How a potential on C5 polarizes the rest of 3-fluoropyrrole

3-Fluoropyrrole, C₄H₄FN, is the planar ring NH–CH–C(F)–CH–CH, numbered 1 to 5 in that order, with F6 on C3. The ring atoms lie on a circle in the yz plane, with z pointing from its centre to N1 and numbers increasing from +z towards +y, and outside bonds are radial. It has N1–C2 = 1.37, C2–C3 = 1.38, C3–C4 = 1.42, C4–C5 = 1.39, C5–N1 = 1.37, C3–F6 = 1.33, N–H = 1.01 and C–H = 1.09 Å. Ĥ is the Coulomb Hamiltonian of 8 π electrons (36 more are frozen) in 6 orbitals: π₁² π₂² π₃² π₄² of Hartree–Fock (RHF) in cc-pVDZ, and the 2 virtual π combinations closest to the STO-3G space. Its rounded integrals define a finite-basis problem, not the continuum one. Energies are in Eh, with totals counted from E(RHF) = −307.674 Eh. The Fock levels are π₁ −0.682 (83% on F6), π₂ −0.572 (49% on N1), π₃ −0.349 (40% on C4), π₄ −0.302 (40% on C2), π₅ 0.278 (34% on C5) and π₆ 0.359 (38% on C3). Percentages are uncertified weights of orbitals on atoms and, below, of vectors in excitations i → a of the RHF determinant (only the largest are listed).

ψ is the lowest of 105 ¹A′ states (in Cs), with energy E₀. Let O_b be the number of π electrons on atom b, in Löwdin-orthogonalized projections of the valence STO-3G functions. Adding −εO_a to Ĥ, where a is C5, changes ⟨O_b⟩ by εR_b to first order. Bound R_b, first when b is C3. Bounds are rounded outwards. Widths are taken from the printed bounds; other table entries, intermediate steps and diagnostics use unrounded values.

As an exception, the self-response's ratio to the uncoupled one comes from the printed numbers. Its range is rounded outwards.

R_b = 2⟨f|K⁻¹|g⟩, where K = Ĥ − E₀, and f and g are the parts of O_aψ and O_bψ orthogonal to ψ. An untimed diagonalization, then verified, supplies ψ and the gap in K ⪰ Δ for each symmetry in which f has a part:
symmetry | states | lowest state | Δ | f consists of | ‖f‖ | ‖g‖ | ⟨f, g⟩
¹A′ | 104 | 44% π₃ → π₅ | 0.313 | 42% π₄ → π₅ and 26% π₂ → π₅ | 0.6079 | 0.6163 | 0.0028

For any x and y, with residuals r = f − Kx and s = g − Ky, J = ⟨f, y⟩ + ⟨x, s⟩ is off by ⟨r|K⁻¹|s⟩. As ‖2K⁻¹ − 1/Δ‖ ≤ 1/Δ, R_b lies in 2J + (⟨r, s⟩ ± ‖r‖‖s‖)/Δ (Barnsley–Robinson). With x = y = 0 this is (0.002777 ± 0.6079×0.6163)/0.313 ≈ [−1.19, 1.21]. Taking x = f/ω, with f's mean excitation energy ω = 0.495, and y likewise, gives 0.0264 + (0.005413 ± 0.1425×0.1574)/0.313 ≈ [−0.03, 0.12]. Later rows make J stationary in larger spaces: the span of O_cψ over all atoms c, or excitations of the determinant. Widths are relative to the uncertified R_b = 0.0530.
x and y | dimension | ms | 2J | centre shift | ± | R_b | relative width | R_a
x = y = 0 | 0 | 0.7 | 0 | 0.009 | 1.197 | [−1.19, 1.21] | 4530% | [0.00, 2.37]
x ∝ f, y ∝ g | 1 | 0.6 | 0.026 | 0.017 | 0.072 | [−0.03, 0.12] | 283% | [1.49, 1.63]
span of all O_cψ | 5 | 1 | 0.0259 | 0.0223 | 0.0448 | [0.003, 0.093] | 170% | [1.50, 1.62]
singles | 8 | 0.8 | 0.087 | −0.066 | 0.293 | [−0.28, 0.32] | 1130% | [1.37, 2.02]
up to doubles | 44 | 0.8 | 0.064 | −0.019 | 0.166 | [−0.13, 0.22] | 660% | [1.48, 1.83]
up to triples | 84 | 1 | 0.0534 | −0.0012 | 0.0064 | [0.045, 0.059] | 26% | [1.564, 1.582]

2J is no bound off the diagonal: it is too high in the row 'singles' and too low in 'x ∝ f, y ∝ g'. The 5 vectors made from the correlated ψ give an interval 3.9 times narrower than the 44 excitations of the determinant.

For all atoms, beside the uncertified sum over uncoupled RHF orbitals:
b | bonds from C5 | ⟨f, g⟩ | uncoupled | x ∝ f, y ∝ g | span of all O_cψ | up to triples | first of all the trial spaces to fix the sign
C5 | 0 | 0.3695 | 1.478 | [1.49, 1.63] | [1.50, 1.62] | [1.564, 1.582] | x ∝ f, y ∝ g
N1 | 1 | −0.1247 | −0.298 | [−0.53, −0.40] | [−0.52, −0.40] | [−0.485, −0.457] | x ∝ f, y ∝ g
C4 | 1 | −0.2142 | −0.839 | [−0.93, −0.81] | [−0.920, −0.823] | [−0.884, −0.868] | x ∝ f, y ∝ g
C2 | 2 | −0.0330 | −0.330 | [−0.34, −0.19] | [−0.34, −0.21] | [−0.287, −0.268] | x ∝ f, y ∝ g
C3 | 2 | 0.0028 | −0.012 | [−0.03, 0.12] | [0.003, 0.093] | [0.045, 0.059] | span of all O_cψ
F6 | 3 | −0.0005 | −0.0002 | [−0.018, 0.013] | [−0.011, 0.008] | [−0.0045, 0.0028] | never

Alternation of the sign with the number of bonds provably fails at C2. The uncoupled estimate has the wrong sign at C3. By the best bounds on R_a, the self-response is 1.05 to 1.08 times the uncoupled one.